Covering a molecule with small reduced density matrices: 6 electrons in 7 orbitals of V(O)H₂⁺

V(O)H₂⁺, trigonal planar at the metal. It lies in the yz plane. Bond lengths in Å: V–O 1.59; V–H4 1.68. We keep 6 electrons in 7 localized RHF/def2-SVP orbitals, and freeze the other 26. Filled in the mean field: 1 = py(O), 2 = πx(V–O), 3 = σ(V–H4). Empty: 4 = sd(V), 5 = πx*(V–O), 6 = σ*(V–H4), 7 = outer π(V–O). Outer orbitals lie beyond the valence shells.

H = Σ h_pq E_pq + ½ Σ (pq|rs)(E_pq E_rs − δ_qr E_ps), where E_pq = a_p†a_q + b_p†b_q, and a and b annihilate up and down electrons. Our bounds are for this finite model, defined by these rounded integrals, with h_pq = h_qp, (pq|rs) = (qp|rs) = (rs|pq) and all others zero. Repulsion integrals under 12 were replaced by their mean field. All energies are in millihartree.
h11 = −3032, h22 = −3019, h33 = −2366, h44 = −1987, h55 = −2667, h66 = −2184, h77 = −1718, h13 = −120, h16 = 164, h17 = 366, h25 = 197, h34 = 118, h36 = −212, h37 = 17, h46 = 234, h47 = 33, h67 = −105
(11|11) = 647, (11|22) = 553, (11|33) = 253, (11|44) = 270, (11|55) = 433, (11|66) = 320, (11|77) = 513, (22|22) = 583, (22|33) = 279, (22|44) = 304, (22|55) = 493, (22|66) = 342, (22|77) = 454, (33|33) = 534, (33|44) = 311, (33|55) = 379, (33|66) = 467, (33|77) = 264, (44|44) = 321, (44|55) = 376, (44|66) = 329, (44|77) = 263, (55|55) = 583, (55|66) = 434, (55|77) = 381, (66|66) = 475, (66|77) = 313, (77|77) = 444
(12|12) = 25, (16|16) = 45, (17|17) = 110, (25|25) = 166, (34|34) = 15, (36|36) = 150, (37|37) = 15, (46|46) = 26, (47|47) = 13, (56|56) = 12, (67|67) = 46
(11|13) = 29, (11|16) = −99, (11|17) = −145, (11|25) = −137, (11|34) = −18, (11|36) = 52, (11|46) = −13, (11|67) = 77, (22|13) = 30, (22|16) = −64, (22|17) = −110, (22|25) = −105, (22|34) = −26, (22|36) = 74, (22|37) = −16, (22|46) = −27, (22|67) = 53, (33|13) = −14, (33|16) = 49, (33|25) = 84, (33|34) = −30, (33|36) = −40, (33|37) = 16, (33|46) = −48, (33|47) = −16, (33|67) = −71, (44|13) = 16, (44|16) = 18, (44|25) = 65, (44|34) = −28, (44|36) = 69, (44|37) = −15, (44|46) = −44, (55|13) = 35, (55|17) = −68, (55|25) = 55, (55|34) = −48, (55|36) = 124, (55|37) = −29, (55|46) = −68, (66|16) = 37, (66|17) = −30, (66|25) = 74, (66|34) = −44, (66|36) = 21, (66|46) = −57, (66|67) = −44, (77|13) = 20, (77|16) = −61, (77|17) = −98, (77|25) = −86, (77|34) = −16, (77|36) = 37, (77|46) = −12, (77|67) = 54
(12|15) = −13, (13|36) = 36, (13|67) = 12, (16|17) = 48, (16|25) = 67, (16|67) = −30, (17|25) = 68, (17|67) = −33, (25|34) = −18, (25|36) = 44, (25|46) = −34, (25|67) = −49, (34|36) = −25, (34|46) = 16, (36|37) = −40, (36|46) = −37, (36|47) = 13, (36|67) = 28

We want to raise a lower bound on the energy E of the lowest singlet by treating small clusters of orbitals exactly. Which clusters should they be, and how much does it matter that they agree where they overlap? The variational 2-RDM (two-electron reduced density matrix) lower bound, or bootstrap, is a semidefinite program. Its unknowns are the one- and two-body moments (expectation values), and it minimizes ⟨H⟩ under conditions that the true state meets. The moments that it finds, the minimizer, need not be those of any state. They can be taken real, and averaged over spin rotations and the changes of orbitals' signs that leave H unchanged. We start with the sum rules ⟨N⟩ = 6, ⟨E_pq N⟩ = 6⟨E_pq⟩ and ⟨S²⟩ = 0, and with ⟨O†O⟩ ≥ 0 for every O that removes two electrons (the P condition), adds two (Q) or moves one (G). At each step we try several further conditions, and keep the cheapest that gains at least three quarters as much as the best.

For orbital 1, say, α1 = a1†a1, β1 = b1†b1, α1′ = 1 − α1, n1 = E11, m1 = 2 − n1, and S1 is its spin. A configuration lists the number of electrons in each orbital. The upper bound comes from a truncated configuration-interaction (CI) trial state, here multireference CISD (up to two electrons moved from 2220000, 2020200 or 2200020), at −10899.000. Its main configurations, with their weights rounded down, are 2220000 85.2%, 2020200 4.6%, 2200020 3.8%, 1120110 1.2%, 2120100 1.1%, 2201010 0.80%. We build several such states with the help of full CI, which is affordable here, and pick one with a small error. Full CI also guides the search, by showing how much is left to gain. Numbers are computed in floating point unless they are called proved. Proved bounds are rounded outwards. Unproved energies and gains can be off by 1 in their last digit, as we round them so that they add up. Working uses the printed numbers, an expectation value given without working uses the unrounded moments, and a 0 may be a small number rounded.

Step 1. P, Q and G give −10908.344, which leaves a gap of 9.344. We show a few of the moments, rounded, in units of 10⁻⁴. We mostly pick ones that differ a lot from the trial state's, or that a test below depends on.
moment | meaning | trial state | minimizer
n4 | electrons in sd(V) | 168 | 376
m1m3 | holes in py(O) times holes in σ(V–H4) | 37 | 346
m2n5 | holes in πx(V–O) times electrons in πx*(V–O) | 2432 | 2627
m2n7 | holes in πx(V–O) times electrons in outer π(V–O) | 54 | 210
m3n5 | holes in σ(V–H4) times electrons in πx*(V–O) | 181 | 590
E71² | a pair from py(O) to outer π(V–O) | −912 | −1279
E51E62 | electrons from py(O) to πx*(V–O) and from πx(V–O) to σ*(V–H4) | 1097 | 1629
Against the trial state, the minimizer changes the terms of H that move no electrons by +17.08. Among the others, it saves most on moving two electrons from py(O) and πx(V–O) to πx*(V–O) and σ*(V–H4) (−5.94), then a pair from py(O) to outer π(V–O) (−4.04), then two electrons from πx(V–O) and σ(V–H4) to πx*(V–O) and σ*(V–H4) (−3.90).
With K = n4 + n5 + n6 + n7 electrons excited, ⟨K(K − 1)⟩/⟨K⟩ would be 1 for double excitations alone. It is 1.07 in the trial state and 1.42 in the minimizer, whose excitations come in larger bunches.

Erdahl's T1 condition is ⟨O†O + OO†⟩ ≥ 0 for any sum O of products of three annihilators. The three-body terms cancel. T2 is like T1, but for products of a creator followed by two annihilators. The negative eigenvalues of the whole T1 matrix, over spin orbitals, add up to −2660 in those units, with most weight on products of the orbitals 356 (16%), 127 (12%), 124 (6%) and 136 (5%). Those of T2 add up to −10125, led by 2†36 (5%), 5†17 (3%), 3†35 (2%) and 1†36 (2%).

To find the numbered tests, we scan thousands of simple inequalities at the minimizer, and pick a few that it breaks, favouring short ones with a large estimated gain.

(1) This tests the amplitude for moving an electron from sd(V) to outer π(V–O) with the T1 operators u = a2a4a5 and v = a2a5a7, writing (u,v) for ⟨u†v + vu†⟩.
(u,u) = ⟨α2α4α5 + α2′α4′α5′⟩ = ⟨½ m2 − ¼ m2n4 − ¼ m2n5 + ¼ n4n5 + ⅓ S2·S4 + ⅓ S2·S5 + ⅓ S4·S5⟩ = ½(1493) − ¼(169) − ¼(2627) + ¼(137) + ⅓(−4) + ⅓(−269) + ⅓(0) = −9.25, which is already impossible
(v,v) = ⟨α2α5α7 + α2′α5′α7′⟩ = ⟨½ m2 − ¼ m2n5 − ¼ m2n7 + ¼ n5n7 + ⅓ S2·S5 + ⅓ S2·S7 + ⅓ S5·S7⟩ = ½(1493) − ¼(2627) − ¼(210) + ¼(189) + ⅓(−269) + ⅓(−5) + ⅓(−3) ≈ −7.8, which is already impossible
(u,v) = ⟨a7†a4α2′ − a7†a4α5⟩ = ⟨⅙ E74m2 − ⅙ E74n5 + ⅙ E72E24 + ⅙ E54E75⟩ = ⅙(−14) − ⅙(−26) + ⅙(5) + ⅙(19) = 6
For O = u − v, (O,O) = −9.25 + (−7.8) − 2(6) = −29.05, which is impossible. The trial state gives 0.5.

We can ask that a few orbitals have a positive reduced density matrix, with only the electron numbers and spins that the other orbitals can complete. Its higher moments are new unknowns, shared with any other condition on those orbitals.
A condition's cost is its number of Lagrange multipliers: one for an equation or inequality, and r(r + 1)/2 for each spin block with r rows, which makes 3724 for P, Q and G. Its least eigenvalue is that of its matrix at the current minimizer, in the moments' units, with a row for each distinct product of operators. Its gain is the rise in the bound when we add it and solve again. A density matrix has a row for each allowed state. Higher moments are chosen to make the least eigenvalue as large as possible, even where kept conditions share them.
We rank the small sets of orbitals by an estimate of their gain, and try the leading ones and a few others. Once we have kept two sets of four orbitals, we rank only sets of three, and try a set of four only if a test points to it or it was a runner-up in the last step.
condition | cost | least eigenvalue | gain
density matrix of {1,3,6} | 105 | −3.2 | 0.327
density matrix of {2,5,6} | 105 | −2.2 | 0.098
density matrix of {2,5,7} | 105 | −0.87 | 0.102
density matrix of {4,5,7} | 105 | 0.47 | 0.000
density matrix of {1,3,4,6} | 902 | −1.9 | 1.154
density matrix of {1,3,6,7} | 902 | −1.5 | 1.557
density matrix of {2,4,5,7} | 902 | −0.39 | 0.284
We keep the density matrix of {1,3,6,7}, and the gap falls to 7.787.

T2′ extends T2 by letting each of its two squares add its own single annihilators, on any of the same orbitals, to O. Braces limit O to some orbitals. Doublet or quartet limits O to that spin. An independent density matrix keeps its higher moments to itself, which matters only if it has two or more orbitals in common with another. Three-positivity is ⟨O†O⟩ ≥ 0 for every O with terms of degree one and three, with the three-body moments as new unknowns.
How much of that density matrix was needed? Each of these follows from it, and is tried in its place.
condition | cost | least eigenvalue | gain | part of its gain
T1 on {1,3,6,7} | 220 | −54 | 0.470 | 30%
quartet T2 on {1,3,6,7} | 300 | −29 | 0.383 | 25%
density matrices of {1,3,6}, {1,3,7}, {1,6,7} and {3,6,7} | 420 | −3.2 | 0.694 | 45%
independent density matrices of {1,3,6}, {1,3,7}, {1,6,7} and {3,6,7} | 420 | – | 0.568 | 36%
T2′ on {1,3,6,7} | 2928 | −58 | 0.805 | 52%
T1 on {1,3,6,7} plus T2′ on {1,3,6,7} | 3148 | – | 0.886 | 57%
three-positivity on {1,3,6,7} | 5732 | −36 | 1.413 | 91%

Step 2.
moment | meaning | trial state | minimizer
n4 | electrons in sd(V) | 168 | 358
m1n7 | holes in py(O) times electrons in outer π(V–O) | 158 | 219
m2m3 | holes in πx(V–O) times holes in σ(V–H4) | 180 | 554
m2n7 | holes in πx(V–O) times electrons in outer π(V–O) | 54 | 187
E51E62 | electrons from py(O) to πx*(V–O) and from πx(V–O) to σ*(V–H4) | 1097 | 1554
⟨K(K − 1)⟩/⟨K⟩ is 1.32, against 1.07 in the trial state.

(2) This tests the amplitude for moving an electron from py(O) to σ*(V–H4) with the T1 operators u = a1b2a7, v = a1b2a6 and w = b2a6a7.
(u,u) = ⟨α1β2α7 + α1′β2′α7′⟩ = ⟨½ n7 + ¼ m1m2 − ¼ m1n7 − ¼ m2n7 − ⅓ S1·S2 + ⅓ S1·S7 − ⅓ S2·S7⟩ = 22
(v,v) = ⟨α1β2α6 + α1′β2′α6′⟩ = ⟨½ n6 + ¼ m1m2 − ¼ m1n6 − ¼ m2n6 − ⅓ S1·S2 + ⅓ S1·S6 − ⅓ S2·S6⟩ = 507
(w,w) = ⟨β2α6α7 + β2′α6′α7′⟩ = ⟨½ m2 − ¼ m2n6 − ¼ m2n7 + ¼ n6n7 − ⅓ S2·S6 − ⅓ S2·S7 + ⅓ S6·S7⟩ = 609
(u,v) = ⟨a7†a6 − a7†a6α1′ − a7†a6β2′⟩ = ⟨½ E76 − ⅙ E76m1 − ⅓ E76m2 − ⅙ E71E16 + ⅙ E72E26⟩ = −99
(u,w) = ⟨a6†a1β2′ − a6†a1α7⟩ = ⟨⅓ E61m2 − ⅙ E61n7 − ⅙ E62E21 + ⅙ E71E67⟩ = −108
(v,w) = ⟨−a7†a1β2′ + a7†a1α6⟩ = ⟨−⅓ E71m2 + ⅙ E71n6 + ⅙ E72E21 − ⅙ E61E76⟩ = 36
For O = 6u + v + w, (O,O) = 36(22) + 507 + 609 + 12(−99) + 12(−108) + 2(36) = −504, which is impossible. The trial state gives 717.

condition | cost | least eigenvalue | gain if independent | gain
density matrix of {2,3,5} | 105 | −1.7 | – | 0.043
density matrix of {2,5,6} | 105 | −2.1 | – | 0.057
density matrix of {2,5,7} | 105 | −1.1 | – | 0.062
density matrix of {2,6,7} | 105 | 0.37 | 0.000 | 0.000
density matrix of {1,2,3,5} | 902 | −1.0 | 0.267 | 0.271
density matrix of {1,2,6,7} | 902 | −0.56 | 0.559 | 0.639
density matrix of {1,3,4,6} | 902 | −0.87 | 0.521 | 0.874
We keep the density matrix of {1,3,4,6}, and the gap falls to 6.913.

Step 3.
moment | meaning | trial state | minimizer
n4 | electrons in sd(V) | 168 | 322
m2m3 | holes in πx(V–O) times holes in σ(V–H4) | 180 | 516
m2n5 | holes in πx(V–O) times electrons in πx*(V–O) | 2432 | 2609
S5·S6 | spin correlation of πx*(V–O) and σ*(V–H4) | 6 | 67
E62E53 | electrons from πx(V–O) to σ*(V–H4) and from σ(V–H4) to πx*(V–O) | 613 | 996
⟨K(K − 1)⟩/⟨K⟩ is 1.27, against 1.07 in the trial state.

The negative eigenvalues of T1 add up to −1412, led by 356 (24%), 127 (18%), 124 (5%) and 256 (5%). Those of T2 add up to −5791, led by 2†36 (7%), 5†25 (5%), 5†17 (4%) and 2†25 (4%).

(3) This tests the spins and occupations of πx(V–O), πx*(V–O) and σ*(V–H4) with the T1 operators u = a2a5b6, v = a2b5a6 and w = b2a5a6.
(u,u) = ⟨α2α5β6 + α2′α5′β6′⟩ = ⟨½ m2 − ¼ m2n5 − ¼ m2n6 + ¼ n5n6 + ⅓ S2·S5 − ⅓ S2·S6 − ⅓ S5·S6⟩ = −1, which is already impossible
(v,v) = ⟨α2β5α6 + α2′β5′α6′⟩ = ⟨½ m2 − ¼ m2n5 − ¼ m2n6 + ¼ n5n6 − ⅓ S2·S5 + ⅓ S2·S6 − ⅓ S5·S6⟩ = 130
(w,w) = ⟨β2α5α6 + β2′α5′α6′⟩ = ⟨½ m2 − ¼ m2n5 − ¼ m2n6 + ¼ n5n6 − ⅓ S2·S5 − ⅓ S2·S6 + ⅓ S5·S6⟩ = 215
(u,v) = ⟨−a5†b6†b5a6⟩ = ⟨⅔ S5·S6⟩ = 45
(u,w) = ⟨−a2†b6†b2a6⟩ = ⟨⅔ S2·S6⟩ = −41
(v,w) = ⟨−a2†b5†b2a5⟩ = ⟨⅔ S2·S5⟩ = −171
For O = 5u − 3v − 2w, (O,O) = 25(−1) + 9(130) + 4(215) − 30(45) − 20(−41) + 12(−171) = −577, which is impossible. The trial state gives 124.

condition | cost | least eigenvalue | gain if independent | gain
density matrix of {1,2,5} | 105 | −0.69 | – | 0.068
density matrix of {2,5,6} | 105 | −3.3 | – | 0.148
density matrix of {2,5,7} | 105 | −1.1 | – | 0.089
density matrix of {1,2,3,5} | 902 | −0.86 | 0.216 | 0.224
density matrix of {1,2,6,7} | 902 | −0.54 | 0.571 | 0.642
The last addition has raised the gain of the density matrix of {2,5,6} from 0.057 to 0.148. We keep the density matrix of {1,2,6,7}, and the gap falls to 6.271.

In one more step we solve with 5 conditions, but the one that we would keep narrows the gap by only 4%. We stop without it.

These three additions cost 2706. Leaving out each addition in turn would lose 1.014, 0.877 and 0.642. For comparison, P, Q and G would leave 8.071 with the density matrices of all triples at a cost of 3675, or 5.549 with all of T1 at a cost of 6958, or 1.845 with all of T2′ at a cost of 74781.

For the conditions that we kept, the Lagrange multipliers write H as a constant plus terms with nonnegative expectation values (a sum-of-squares certificate, too long to print). Rounding them and the trial state, checking in exact arithmetic and rounding the result outwards proves −10905.271 ≤ E ≤ −10898.999.
Evaluating the certificate in the trial state shows where the remaining gap is, rounded so as to add up: 0.296 in P, 0.479 in Q, 4.596 in G, 0.316 in the density matrix of {1,3,6,7}, 0.375 in the density matrix of {1,3,4,6} and 0.209 in the density matrix of {1,2,6,7}. Full CI gives −10900.174, so 1.174 of the gap is the trial state's own error.